# A lower bound that keeps the on-site repulsion, by freezing one spin at a time: the out-of-plane π electrons of the molecule C=CB=N with its B–N bond stretched to 1.40 Å

The molecule C₂H₄BN (SMILES C=CB=N, with its heavy atoms numbered from the left), with its B–N bond stretched from 1.24 to 1.40 Å. Bond lengths in Å: C1–C2 1.33. We keep 4 electrons in 4 atom-centred combinations of RHF/6-31G* orbitals, and freeze the other 24. They are 1 = p(C1), 2 = p(C2), 3 = p(B), 4 = p(N). Only the Coulomb integrals (pp|qq) are kept, and the mean field of the others is included in h.

H = Σ h_pq E_pq + ½ Σ (pq|rs) (E_pq E_rs − δ_qr E_ps), where E_pq = a†_p↑ a_q↑ + a†_p↓ a_q↓. It is defined by these rounded integrals, in millihartree, with h_pq = h_qp and (pq|rs) = (qp|rs) = (rs|pq). Any others are zero.
h11 = −1001, h22 = −1127, h33 = −1004, h44 = −1224, h12 = −151, h13 = 5, h14 = −1, h23 = −126, h24 = 33, h34 = −135
(11|11) = 610, (11|22) = 338, (11|33) = 194, (11|44) = 135, (22|22) = 629, (22|33) = 291, (22|44) = 176, (33|33) = 503, (33|44) = 321, (44|44) = 696

Proved bounds are rounded outwards, gaps and percentages come from the printed bounds, and a number after “at most” is rounded up. Means, estimates and other approximate numbers below are rounded one at a time, so a list of them can miss its exact total in the last digit, and one that shows as zero may just be small.

The aim is to bound the lowest energy E of 4 electrons from below, by an argument whose matrices have only one row for each orbital. Write n1 = E_11, T12 = E_12 + E_21 and so on, and |A|² = A†A.

## A trial state

For an upper bound use a Gutzwiller state ψ. Start from the determinant with these molecular orbitals, given as unnormalized combinations of orbitals 1 to 4:
two electrons in each of (−2, 0, 7, 20) and (4, 3, 1, 0)
Expand it in occupations of the original orbitals, and multiply each term by g_p for every doubly occupied p, with g = (0.45, 0.9, 0.95, 0.5).
Summing exactly over its 36 determinants gives, for the occupations and the main hops,
⟨n1⟩ ≈ 0.95, ⟨n2⟩ ≈ 0.97, ⟨n3⟩ ≈ 0.61, ⟨n4⟩ ≈ 1.46, ⟨T12⟩ ≈ 1.73, ⟨T23⟩ ≈ 0.59, ⟨T34⟩ ≈ 1.64
The one-electron part of H has the mean −5012.09 and the repulsion 1660.91, both rounded up, so E ≤ −3351.1.

## Dropping the fluctuations

Measure the charges from round values near their means, δn = n − (0.9, 1, 0.6, 1.5), and let W = ½ Σ (pp|qq) δn_p δn_q, summed over all p and q. Then
H − W = −2753.8 − 100.1 n1 − 69.7 n2 − 6.6 n3 − 37.9 n4 − 151 T12 + 5 T13 − T14 − 126 T23 + 33 T24 − 135 T34
Call the matrix of this one-electron operator F. Its eigenvalues, rounded down and checked exactly, are −268, −151.7, 11.6 and 193.5. The Coulomb matrix (pp|qq) is positive definite, so dropping W and filling the lowest levels gives Onsager's bound, E ≥ −2753.8 − 2·268 − 2·151.7 = −3593.2.

That is about 242.1 below the upper bound, and ⟨W⟩ in ψ accounts for 183.7 of it, because hopping keeps the charges fluctuating:
⟨δn1²⟩ ≈ 0.29, ⟨δn2²⟩ ≈ 0.32, ⟨δn3²⟩ ≈ 0.34, ⟨δn4²⟩ ≈ 0.31

## How much on-site repulsion can be kept

The next argument can handle on-site terms ½ u_p δn_p², so take as much of them out of W as leaves the rest a sum of squares. Then Σ u_p c_p² can't exceed Σ (pp|qq) c_p c_q for any charges c that add up to zero. The tightest limits from moving one charge between two orbitals, along with the tightest for each orbital, are
u1 + u2 ≤ 563, u2 + u3 ≤ 550, u3 + u4 ≤ 557
W is smallest on a pattern of charges near c = (1, −3, 4, −2), which gives the limit u1 + 9 u2 + 16 u3 + 4 u4 ≤ 6079.
Each unit of u_p gains about ½ ⟨δn_p²⟩, and the estimates here use unrounded values. Equal values can go up to about 202, for an estimated gain of 128. By this estimate, it is better to spend where the fluctuation is largest for its coefficient in these limits. Within the limits from every possible c, we maximize a weighted sum of the √(u_p + ū), where ū is the limit for equal values. We try weighting by the fluctuations, and then by how fast each u_p raises the next argument's bound, and keep the u with the higher bound. Tuning numerically gives
u = (312, 196, 164, 276), with an estimated gain of 148.
With these values, the rest of W is smallest on a pattern of charges near c = (−2, 3, −3, 2), which gives the limit 4 u1 + 9 u2 + 9 u3 + 4 u4 ≤ 5626.
The δn add up to zero, so eliminate δn4 from W′ = W − ½ Σ u_p δn_p² and complete the square in each of the others in turn. The weights are about 224, 27 and 1.8, all positive, so W′ ≥ 0, and dropping it leaves a Hubbard model.

## Freezing one spin at a time

Let z_p = n_p − 1 and s_pσ = 2 a†_pσ a_pσ − 1, which is ±1. Then ½ u_p z_p² = Δ_p (1 + s_p↑ s_p↓), with Δ = u/4. Following Langer and Mattis, give half of this interaction to each spin. The up electrons then move in a potential ±Δ_p that the down electrons set:
K↑ = Σ M_pq (a†_p↑ a_q↑ − ½ δ_pq), with M_pq = f_pq + δ_pq Δ_p s_p↓,
and likewise for K↓. Off the diagonal, f = F. On it, f_pp = F_pp − u_p z̄_p − μ − v_p, where z̄ = z − δn is roughly the mean of z, and μ is a chemical potential, which is tuned, and usually puts zero between the filled and empty eigenvalues of f, or near a half-filled one. The terms v_p z_p are held back to cancel ones that the squares will produce, so v is adjusted to match those, both before and after the squares are rounded. Take
Δ = (78, 49, 41, 69)
z̄ = (−0.1, 0, −0.4, 0.5)
μ = −82
v = (8.1, −3.7, 17, −36.9)
Then f has the diagonal (5, 16, 124, −57). The constant gains tr F + Σ Δ + ½ Σ u z̄² + μ Σ z, and becomes −2753.8 − 214.3 + 237 + 49.18 = −2681.92. So
H ≥ K↑ + K↓ − 2681.92 + 8.1 z1 − 3.7 z2 + 17 z3 − 36.9 z4

For two vectors χ and φ, let C = Σ χ_p a_p↑ and B = Σ (Mφ)_p a_p↑. The s_p↓ commute with every a_q↑, so B†B + BB† is just |Mφ|², and the terms with six fermion operators cancel between these two squares:
|wC + B|² + |wC† − B†|² = w² |χ|² + |Mφ|² + w ([C†, B] + [B†, C])
If the χ and φ run over dual bases, the commutators add up to 4K↑. Since s² = 1, |Mφ|² = φ·Qφ + 2 Σ Δ_p φ_p (fφ)_p s_p↓, where Q = f² + Δ². So, dividing by 4w and adding the two spins,
K↑ + K↓ ≥ −Σ (w |χ|² + φ·Qφ/w)/2 − Σ r_p z_p, with r_p = Δ_p Σ φ_p (fφ)_p/w,
where the unlabelled sums run over the basis, and each member has its own w > 0. Call the first sum the cost. The lower triangle of Q, rounded, is
1: 28936
2: −3834, 42423
3: 19806, −22850, 51183
4: −5606, 15808, −13208, 27325

## Choosing the basis

The simplest choice makes χ = φ each orbital in turn, with w = √Q_pp. The cost is then about 170 + 206 + 226 + 165 = 767, which would give about −3449 if the terms in z still cancelled. That wastes the off-diagonal part of Q. Replacing the basis vector φ⁽ᵏ⁾ by φ⁽ᵏ⁾ − x φ⁽ʲ⁾, and χ⁽ʲ⁾ by χ⁽ʲ⁾ + x χ⁽ᵏ⁾, keeps the bases dual. To second order it is best at x = Q_jk/(w_j (w_j + w_k)), where it gains Q_jk²/(2 w_j w_k (w_j + w_k)). These are the pairs with a Q_jk that is not rounded to zero, or the twelve largest if there are more, worked out from the unrounded Q.

| j, k | x | estimated gain |
| --- | --- | --- |
| 1, 2 | −0.06 | 0.6 |
| 1, 3 | 0.29 | 12.9 |
| 1, 4 | −0.10 | 1.7 |
| 2, 3 | −0.26 | 13.0 |
| 2, 4 | 0.21 | 9.9 |
| 3, 4 | −0.15 | 6.0 |

No basis can bring the cost below the trace of √Q, which is about 725. That is reached when Σ w χχᵀ = √Q, so take the χ from completing squares in √Q, which to first order gives the x above. We choose the basis before the last adjustment of v, and so with a Q slightly different from the one shown. The dual vectors φ form a triangular matrix. Round it to one decimal, move entries below its diagonal by 0.1 where that lowers the cost, and drop those that gain almost nothing. The χ are then the exact duals of the φ, and are shown rounded. Each w is near √(φ·Qφ/|χ|²), and each cost (w |χ|² + φ·Qφ/w)/2 is rounded up.

| φ | χ | φ·Qφ | w | cost |
| --- | --- | --- | --- | --- |
| (1, 0, 0, 0) | (1, 0, 0.3, −0.03) | 28936 | 163 | 177.7 |
| (0, 1, 0, 0) | (0, 1, −0.3, 0.23) | 42423 | 193 | 220.2 |
| (−0.3, 0.3, 1, 0) | (0, 0, 1, −0.1) | 32702 | 180 | 181.8 |
| (0, −0.2, 0.1, 1) | (0, 0, 0, 1) | 21483 | 147 | 146.6 |

They give r ≈ (7.83, −3.28, 16.58, −36.19). Since |z_p| ≤ 1, what is left of Σ (v_p − r_p) z_p is at least −1.9. Hence
E ≥ −2681.92 − 177.7 − 220.2 − 181.8 − 146.6 − 1.9 = −3410.12
which closes 76% of the gap between Onsager's bound and the upper bound.

## Where the slack is

The lower bound is at most 59.1 below the upper bound. Evaluating each nonnegative part in ψ shows where that slack lies.

| part | slack |
| --- | --- |
| W′, the repulsion that was dropped | 35.8 |
| the squares of the first row | 0.8 |
| the squares of the second row | 4.7 |
| the squares of the third row | 8.0 |
| the squares of the fourth row | 8.1 |
| rounding, and the leftover terms in z | 1.5 |
| rounding of the total and of the rows above | 0.2 |

## Result

So, rounding outwards, −3410.2 ≤ E ≤ −3351.1 is proved for this Hamiltonian. The window is 59.1 millihartree wide. Diagonalizing in floating point gives E ≈ −3353.0, which isn't part of the proof.

# The same method for the out-of-plane π electrons of the molecule C=CB=N with its B–N bond stretched to 1.65 Å

The molecule C₂H₄BN (SMILES C=CB=N, with its heavy atoms numbered from the left), with its B–N bond stretched from 1.24 to 1.65 Å. Bond lengths in Å: C1–C2 1.33. We keep 4 electrons in 4 atom-centred combinations of RHF/6-31G* orbitals, and freeze the other 24. They are 1 = p(C1), 2 = p(C2), 3 = p(B), 4 = p(N). Only the Coulomb integrals (pp|qq) are kept, and the mean field of the others is included in h.

H = Σ h_pq E_pq + ½ Σ (pq|rs) (E_pq E_rs − δ_qr E_ps), where E_pq = a†_p↑ a_q↑ + a†_p↓ a_q↓. It is defined by these rounded integrals, in millihartree, with h_pq = h_qp and (pq|rs) = (qp|rs) = (rs|pq). Any others are zero.
h11 = −994, h22 = −1122, h33 = −984, h44 = −1169, h12 = −151, h13 = 5, h23 = −122, h24 = 26, h34 = −93
(11|11) = 612, (11|22) = 338, (11|33) = 193, (11|44) = 127, (22|22) = 629, (22|33) = 289, (22|44) = 163, (33|33) = 493, (33|44) = 287, (44|44) = 670

The aim is to bound the lowest energy E of 4 electrons from below, by an argument whose matrices have only one row for each orbital.

## A trial state

For an upper bound use a Gutzwiller state ψ. Start from the determinant with these molecular orbitals, given as unnormalized combinations of orbitals 1 to 4:
two electrons in each of (−2, 0, 7, 25) and (50, 40, 13, 0)
Expand it in occupations of the original orbitals, and multiply each term by g_p for every doubly occupied p, with g = (0.45, 0.9, 0.9, 0.35).
Summing exactly over its 36 determinants gives, for the occupations and the main hops,
⟨n1⟩ ≈ 0.92, ⟨n2⟩ ≈ 1.02, ⟨n3⟩ ≈ 0.66, ⟨n4⟩ ≈ 1.41, ⟨T12⟩ ≈ 1.74, ⟨T23⟩ ≈ 0.58, ⟨T34⟩ ≈ 1.60
The one-electron part of H has the mean −4828.5 and the repulsion 1586.1, both rounded up, so E ≤ −3242.4.

## Dropping the fluctuations

Measure the charges from round values near their means, δn = n − (0.9, 1, 0.7, 1.4), and let W = ½ Σ (pp|qq) δn_p δn_q, summed over all p and q. Then
H − W = −2637.315 − 98.3 n1 − 72.8 n2 − 20.9 n3 − 87.8 n4 − 151 T12 + 5 T13 − 122 T23 + 26 T24 − 93 T34
Its eigenvalues, rounded down and checked exactly, are −266.8, −149.5, −16.6 and 153. The Coulomb matrix (pp|qq) is positive definite, so dropping W and filling the lowest levels gives Onsager's bound, E ≥ −2637.315 − 2·266.8 − 2·149.5 = −3469.915.

That is about 227.5 below the upper bound, and ⟨W⟩ in ψ accounts for 179.5 of it, because hopping keeps the charges fluctuating:
⟨δn1²⟩ ≈ 0.29, ⟨δn2²⟩ ≈ 0.32, ⟨δn3²⟩ ≈ 0.32, ⟨δn4²⟩ ≈ 0.28

## How much on-site repulsion can be kept

The next argument can handle on-site terms ½ u_p δn_p², so take as much of them out of W as leaves the rest a sum of squares. Then Σ u_p c_p² can't exceed Σ (pp|qq) c_p c_q for any charges c that add up to zero. The tightest limits from moving one charge between two orbitals, along with the tightest for each orbital, are
u1 + u2 ≤ 565, u2 + u3 ≤ 544, u3 + u4 ≤ 589
W is smallest on a pattern of charges near c = (1, −2, 2, −1), which gives the limit u1 + 4 u2 + 4 u3 + u4 ≤ 2128.
Equal values can go up to about 209, for an estimated gain of 126. Tuning numerically gives
u = (348, 176, 216, 184), with an estimated gain of 139.
The δn add up to zero, so eliminate δn4 from W′ = W − ½ Σ u_p δn_p² and complete the square in each of the others in turn. The weights are about 248, 19 and 3.0, all positive, so W′ ≥ 0, and dropping it leaves a Hubbard model.

## Freezing one spin at a time

Take
Δ = (87, 44, 54, 46)
z̄ = (−0.1, 0, −0.3, 0.4)
μ = −93
v = (9.5, −2.8, 25.9, −25.4)
Then f has the diagonal (20, 23, 111, −43). The constant gains tr F + Σ Δ + ½ Σ u z̄² + μ Σ z, and becomes −2637.315 − 279.8 + 231 + 26.18 = −2659.935. So
H ≥ K↑ + K↓ − 2659.935 + 9.5 z1 − 2.8 z2 + 25.9 z3 − 25.4 z4

The lower triangle of Q, rounded, is
1: 30795
2: −7103, 40826
3: 19077, −19521, 38795
4: −4391, 10826, −9496, 13290

## Choosing the basis

The simplest choice makes χ = φ each orbital in turn, with w = √Q_pp. The cost is then about 175 + 202 + 197 + 115 = 689, which would give about −3349 if the terms in z still cancelled. That wastes the off-diagonal part of Q. These are the pairs with a Q_jk that is not rounded to zero, or the twelve largest if there are more, worked out from the unrounded Q.

| j, k | x | estimated gain |
| --- | --- | --- |
| 1, 2 | −0.11 | 1.9 |
| 1, 3 | 0.29 | 14.1 |
| 1, 4 | −0.09 | 1.6 |
| 2, 3 | −0.24 | 12.0 |
| 2, 4 | 0.17 | 7.9 |
| 3, 4 | −0.15 | 6.4 |

No basis can bring the cost below the trace of √Q, which is about 649. That is reached when Σ w χχᵀ = √Q, so take the χ from completing squares in √Q, which to first order gives the x above.

| φ | χ | φ·Qφ | w | cost |
| --- | --- | --- | --- | --- |
| (1, 0, 0, 0) | (1, −0.1, 0.32, −0.04) | 30795 | 166 | 185.3 |
| (0.1, 1, 0, 0) | (0, 1, −0.2, 0.12) | 39713 | 194 | 204.7 |
| (−0.3, 0.2, 1, 0) | (0, 0, 1, −0.1) | 24797 | 157 | 158.3 |
| (0, −0.1, 0.1, 1) | (0, 0, 0, 1) | 10412 | 102 | 102.1 |

They give r ≈ (8.99, −2.75, 25.58, −24.76). Since |z_p| ≤ 1, what is left of Σ (v_p − r_p) z_p is at least −1.6. Hence
E ≥ −2659.935 − 185.3 − 204.7 − 158.3 − 102.1 − 1.6 = −3311.935
which closes 69% of the gap between Onsager's bound and the upper bound.

## Where the slack is

The lower bound is at most 69.6 below the upper bound.

| part | slack |
| --- | --- |
| W′, the repulsion that was dropped | 40.4 |
| the squares of the first row | 2.0 |
| the squares of the second row | 8.0 |
| the squares of the third row | 14.2 |
| the squares of the fourth row | 3.4 |
| rounding, and the leftover terms in z | 1.4 |
| rounding of the total and of the rows above | 0.2 |

## Result

So, rounding outwards, −3312.0 ≤ E ≤ −3242.4 is proved for this Hamiltonian. The window is 69.6 millihartree wide. Diagonalizing in floating point gives E ≈ −3244.2, which isn't part of the proof.

# The same method for the π electrons of the molecule C=CB=N with its B–N bond stretched to 2.70 Å

The molecule C₂H₄BN (SMILES C=CB=N, with its heavy atoms numbered from the left), with its B–N bond stretched from 1.24 to 2.70 Å. Bond lengths in Å: C1–C2 1.33. We keep 4 electrons in 4 atom-centred combinations of RHF/6-31G* orbitals, and freeze the other 24. They are 1 = p(C1), 2 = p(C2), 3 = p(B), 4 = p(N). Only the Coulomb integrals (pp|qq) are kept, and the mean field of the others is included in h.

H = Σ h_pq E_pq + ½ Σ (pq|rs) (E_pq E_rs − δ_qr E_ps), where E_pq = a†_p↑ a_q↑ + a†_p↓ a_q↓. It is defined by these rounded integrals, in millihartree, with h_pq = h_qp and (pq|rs) = (qp|rs) = (rs|pq). Any others are zero.
h11 = −889, h22 = −933, h33 = −704, h44 = −1300, h12 = −153, h13 = 8, h23 = −119, h24 = 5, h34 = −18
(11|11) = 610, (11|22) = 338, (11|33) = 193, (11|44) = 102, (22|22) = 627, (22|33) = 291, (22|44) = 122, (33|33) = 493, (33|44) = 187, (44|44) = 667

The aim is to bound the lowest energy E of 4 electrons from below, by an argument whose matrices have only one row for each orbital.

## A trial state

For an upper bound use a Gutzwiller state ψ. Start from the determinant with these molecular orbitals, given as unnormalized combinations of orbitals 1 to 4:
two electrons in each of (0, 0, 1, 20) and (4, 3, 1, 0)
Expand it in occupations of the original orbitals, and multiply each term by g_p for every doubly occupied p, with g = (0.45, 0.95, 0.6, 1).
Summing exactly over its 25 determinants gives, for the occupations and the main hops,
⟨n1⟩ ≈ 0.91, ⟨n2⟩ ≈ 0.98, ⟨n3⟩ ≈ 0.11, ⟨n4⟩ ≈ 2.00, ⟨T12⟩ ≈ 1.74, ⟨T23⟩ ≈ 0.65
The one-electron part of H has the mean −4739.76 and the repulsion 1534.03, both rounded up, so E ≤ −3205.7.

## Dropping the fluctuations

Measure the charges from round values near their means, δn = n − (0.9, 1, 0.1, 2), and let W = ½ Σ (pp|qq) δn_p δn_q, summed over all p and q. Then
H − W = −2712.685 − 83.7 n1 − 42.2 n2 − 62.5 n3 − 67 n4 − 153 T12 + 8 T13 − 119 T23 + 5 T24 − 18 T34
Its eigenvalues, rounded down and checked exactly, are −249.9, −87.8, −58 and 140.1. The Coulomb matrix (pp|qq) is positive definite, so dropping W and filling the lowest levels gives Onsager's bound, E ≥ −2712.685 − 2·249.9 − 2·87.8 = −3388.085.

That is about 182.4 below the upper bound, and ⟨W⟩ in ψ accounts for 107.2 of it, because hopping keeps the charges fluctuating:
⟨δn1²⟩ ≈ 0.30, ⟨δn2²⟩ ≈ 0.34, ⟨δn3²⟩ ≈ 0.10, ⟨δn4²⟩ ≈ 0.00

## How much on-site repulsion can be kept

The next argument can handle on-site terms ½ u_p δn_p², so take as much of them out of W as leaves the rest a sum of squares. Then Σ u_p c_p² can't exceed Σ (pp|qq) c_p c_q for any charges c that add up to zero. The tightest limits from moving one charge between two orbitals, along with the tightest for each orbital, are
u1 + u2 ≤ 561, u1 + u3 ≤ 717, u2 + u3 ≤ 538, u3 + u4 ≤ 786
W is smallest on a pattern of charges near c = (−1, 3, −3, 1), which gives the limit u1 + 9 u2 + 9 u3 + u4 ≤ 4655.
Equal values can go up to about 231, for an estimated gain of 86. Tuning numerically gives
u = (384, 160, 308, 0), with an estimated gain of 101.
The δn add up to zero, so eliminate δn4 from W′ = W − ½ Σ u_p δn_p² and complete the square in each of the others in turn. The weights are about 345, 2.4 and 2.1, all positive, so W′ ≥ 0, and dropping it leaves a Hubbard model.

## Freezing one spin at a time

Take
Δ = (96, 40, 77, 0)
z̄ = (−0.1, 0, −0.9, 1)
μ = −59
v = (8.7, −0.2, 65.7, 0)
Then f has the diagonal (5, 17, 208, −8). The constant gains tr F + Σ Δ + ½ Σ u z̄² + μ Σ z, and becomes −2712.685 − 255.4 + 213 + 126.66 = −2628.425. So
H ≥ K↑ + K↓ − 2628.425 + 8.7 z1 − 0.2 z2 + 65.7 z3

The lower triangle of Q, rounded, is
1: 32714
2: −4318, 39484
3: 19911, −28089, 63742
4: −909, 2187, −4195, 413

## Choosing the basis

The simplest choice makes χ = φ each orbital in turn, with w = √Q_pp. The cost is then about 181 + 199 + 252 + 20 = 652, which would give about −3280 if the terms in z still cancelled. That wastes the off-diagonal part of Q. These are the pairs with a Q_jk that is not rounded to zero, or the twelve largest if there are more, worked out from the unrounded Q.

| j, k | x | estimated gain |
| --- | --- | --- |
| 1, 2 | −0.06 | 0.7 |
| 1, 3 | 0.25 | 10.0 |
| 1, 4 | −0.02 | 0.6 |
| 2, 3 | −0.31 | 17.4 |
| 2, 4 | 0.05 | 2.7 |
| 3, 4 | −0.06 | 6.3 |

No basis can bring the cost below the trace of √Q, which is about 613. That is reached when Σ w χχᵀ = √Q, so take the χ from completing squares in √Q, which to first order gives the x above.

| φ | χ | φ·Qφ | w | cost |
| --- | --- | --- | --- | --- |
| (1, 0, 0, 0) | (1, 0, 0.3, −0.03) | 32714 | 173 | 189 |
| (0, 1, 0, 0) | (0, 1, −0.3, 0.03) | 39484 | 190 | 207.6 |
| (−0.3, 0.3, 1, 0) | (0, 0, 1, −0.1) | 42217 | 205 | 206.5 |
| (0, 0, 0.1, 1) | (0, 0, 0, 1) | 211 | 15 | 14.6 |

They give r ≈ (8.31, −0.40, 65.25, 0.00). Since |z_p| ≤ 1, what is left of Σ (v_p − r_p) z_p is at least −1.1. Hence
E ≥ −2628.425 − 189 − 207.6 − 206.5 − 14.6 − 1.1 = −3247.225
which closes 77% of the gap between Onsager's bound and the upper bound.

## Where the slack is

The lower bound is at most 41.6 below the upper bound.

| part | slack |
| --- | --- |
| W′, the repulsion that was dropped | 6.2 |
| the squares of the first row | 3.3 |
| the squares of the second row | 3.7 |
| the squares of the third row | 24.2 |
| the squares of the fourth row | 3.2 |
| rounding, and the leftover terms in z | 0.9 |
| rounding of the total and of the rows above | 0.1 |

## Result

So, rounding outwards, −3247.3 ≤ E ≤ −3205.7 is proved for this Hamiltonian. The window is 41.6 millihartree wide. Diagonalizing in floating point gives E ≈ −3205.8, which isn't part of the proof.